Temple and Schur bounds for Mn₄ as a cubane

All 4 sites are Mn³⁺ (s = 2). H = Σ J Sᵢ·Sⱼ over 6 bonds (model values, cm⁻¹):
J = 24 on 3–4
J = 22 on 2–4
J = 20 on 1–3, 1–4, 2–3
J = 15 on 1–2
Bound E(S), the lowest energy of total spin S, and find the ground state's spin.

Bounds are rounded outwards (lower ones down, upper ones up), and the squared elements w and the terms of Schur's sum are rounded up. Errors and differences come from the printed numbers.

With S(…) summing spins, H is H₀ = 15 S₁·S₂ + 24 S₃·S₄ + 20 S(1,2)·S(3,4) plus V = 2 S₂·S₄. If S(1,2) and S(3,4) have spins a and b, H₀ has Kambe's levels ε = −2.5 a(a+1) + 2 b(b+1) + 10 S(S+1) − 234. Also 2 S₂·S₄ ≥ −2×2×(2 + 1) = −12.

By Weyl, a sector's nth level is at least its nth ε − 12; ρ is this bound for n = 2. Its first Kambe state has ⟨H⟩ = η ≥ E, where each bond of V adds J × projection factors × the dot product of the groups it joins. V's squared elements w to other states follow from 6j symbols, and only nonzero ones are listed. Temple gives E ≥ η − Σw/(ρ − η) if η < ρ. The Schur complement gives E ≥ L if L < ρ and Σ w/(ε − 12 − L) ≤ η − L.

S = 0, 5 multiplets: (a, b) = (4, 4) at ε = −244, (3, 3) at −240, (2, 2) at −237, (1, 1) at −235, …
  η = −244 + 2×(1/2)×(1/2)×(−20) = −254, and ρ = −252.
  To (3, 3) at −240: w = 2²×9/7 < 5.143
  Temple: E ≥ −254 − 5.143/2 ≥ −256.572, worse than Weyl's −256.
  Schur: L = −255.479 works, as 5.143/3.479 ≤ 1.4783 ≤ 1.479.

S = 1, 12 multiplets: (a, b) = (4, 3) at ε = −240, (3, 2) at −232, (2, 1) at −225, (4, 4) at −224, …
  η = −240 + 2×(1/2)×(1/2)×(−15) = −247.5, and ρ = −244.
  To (3, 2) at −232: w = 2²×108/49 < 8.817
  To (4, 4) at −224: w = 2²×5/16 = 1.25
  To (3, 3) at −220: w = 2²×27/112 < 0.9643
  To (3, 4) at −204: w = 2²×1/784 < 0.005103
  Temple: E ≥ −247.5 − 11.036403/3.5 ≥ −250.654.
  Schur: L = −249.311 works, as 8.817/5.311 + 1.25/13.311 + 0.9643/17.311 + 0.005103/33.311 ≤ 1.6602 + 0.094 + 0.0558 + 0.0002 = 1.8102 ≤ 1.811.

Diagonalization certifies −254.6934 ≤ E(0) ≤ −254.6933. Errors from that upper end, relative to η − E ≈ −254 + 254.6933 = 0.6933, with Schur and Ritz keeping the lowest Kambe states exactly:
  Weyl: ≥ −256 (188%)
  Temple: ≥ −256.572 (271%)
  1 state: ≥ −255.479 (113%), ≤ −254 (100%)
  2 states: ≥ −254.852 (23%), ≤ −254.598 (14%)
  3 states: ≥ −254.714 (3.0%), ≤ −254.680 (1.9%)
  4 states: ≥ −254.6972 (0.56%), ≤ −254.6915 (0.26%)
Second-order perturbation theory, −254 − 5.143/4 ≈ −255.286, is too low by 85% of η − E.

For other spins Weyl gives E(2) ≥ −224 from (4, 2), E(3) ≥ −172 from (4, 1), E(4) ≥ −96 from (4, 0), and no less for the rest. So S = 0 is lowest, by between −249.311 + 254.6933 = 5.3823 and −247.5 + 254.6934 = 7.1934 cm⁻¹.